Slowest relaxation of a stirred mixture of 3 species

N particles react by
2A ⇌ A + B, k = 1 forward, 1 back
2A ⇌ 2B, k = 1 forward, 1 back
A + B ⇌ B + C, k = 1 forward, 1 back
A + C ⇌ B + C, k = 1 forward, 1 back
2B ⇌ 2C, k = 1 forward, 1 back
B + C ⇌ 2C, k = 1 forward, 1 back
at rates k·nn′/N, or k·n(n − 1)/N for like reactants. Bound the master equation's least nonzero decay rate Δ, over all compositions, as N → ∞.

All bounds are rounded outwards (lower ones down, upper ones up). The percentage width comes from the printed bounds.

Write dp/dt = −Hp/N. Detailed balance holds at A:B:C = 1:1:1, so H is similar to a sum of positive terms hᵢⱼ, one for each pair of particles. Two particles: H = [[4,−1,0,−2,0,0], [−2,2,0,0,−1,0], [0,0,1,0,−1,0], [−2,0,0,4,0,−2], [0,−1,−1,0,3,−2], [0,0,0,−2,−1,4]] on AA,AB,AC,BB,BC,CC. So a pair term has norm at most 7.023.

Upper bounds. The fractions obey a′ = −3a² − ac + 2b² + 2bc, b′ = 3a² − ab + ac − 4b² − 2bc + 3c², c′ = ab + 2b² − 3c². Near an equilibrium, linear observables are eigenfunctions up to an error of order 1/√N, so each nonzero eigenvalue x of the linearized dynamics is at least Δ. Its matrix is minus the Jacobian. For example, by composition A:B:C,
1:1:1 has [[7,−6,−1], [−6,11,−5], [−1,−5,6]]/3, x(3x² − 24x + 41) = 0, so Δ ≤ (12 − √21)/3 ≤ 2.47248.

Lower bounds. H² sums products of pair terms that coincide (≥ 0), share one particle (T) or are disjoint (R ≥ 0). If T + tR ≥ κH for n particles and some fixed t, averaging over the n-subsets of N particles gives T + tR(n − 3)/(N − 3) ≥ κH(N − 2)/(n − 2). For large N the left side is at most H², so Δ ≥ κ/(n − 2). For n = 3, κ is the least generalized eigenvalue away from the zero mode. On the class of connected states on which H acts:
AAA,AAB,AAC,ABB,ABC,ACC,BBB,BBC,BCC,CCC: H = [[12,−2,0,−2,0,0,0,0,0,0], [−6,8,0,−2,−1,0,−6,0,0,0], [0,0,6,0,−2,0,0,−2,0,0], [−6,−2,0,8,0,−2,0,−2,0,0], [0,−2,−4,0,6,−2,0,−2,−2,0], [0,0,0,−2,−1,6,0,0,−2,0], [0,−2,0,0,0,0,12,0,−2,0], [0,0,−2,−2,−1,0,0,10,−2,−6], [0,0,0,0,−1,−2,−6,−2,10,−6], [0,0,0,0,0,0,0,−2,−2,12]], T = [[102,−24,0,−20,1,0,12,4,0,0], [−72,58,2,−12,−9,4,−72,4,10,0], [0,2,22,4,−12,2,0,−12,6,0], [−60,−12,4,50,3,−12,0,−26,6,12], [6,−18,−24,6,30,−8,24,−16,−16,18], [0,4,2,−12,−4,20,12,10,−22,6], [12,−24,0,0,4,4,96,0,−28,12], [12,4,−12,−26,−8,10,0,76,−16,−72], [0,10,6,6,−8,−22,−84,−16,86,−78], [0,0,0,4,3,2,12,−24,−26,102]], κ = 1.234
So Δ ≥ 1.23.

Lower bounds on Δ as n grows. Knabe's version uses only the n-particle gap ε and the pair term's norm, and the other columns are κ/(n − 2):
n | largest matrix | gap ε of H ≥ | Knabe (ε − 7.023)/(n − 2) | t = 0 | t = 1 | t = 100 | seconds
3 | 10 | 3.337 | none | 1.23 | 1.23 | 1.23 | 0.02
4 | 15 | 6.416 | none | 1.68 | 2.02 | 2.4632 | 0.03
5 | 21 | 9.327 | 0.768 | 1.78 | 2.20 | 2.4682 | 0.03
7 | 36 | 14.46 | 1.4874 | 1.84 | 2.32 | 2.4704 | 0.03
10 | 66 | 21.93 | 1.86 | 1.87 | 2.386 | 2.4713 | 0.04
15 | 136 | 34.33 | 2.10 | 1.89 | 2.421 | 2.47179 | 0.09
25 | 351 | 59.07 | 2.26 | 1.90 | 2.444 | 2.47208 | 0.7

So 2.47208 ≤ Δ ≤ 2.47248, a width of 0.016% of the upper bound. A worst state (uncertified) at n = 25, t = 100 has mean composition 34:32:34%, against 33:33:33% (100% in all before rounding) for the best equilibrium above.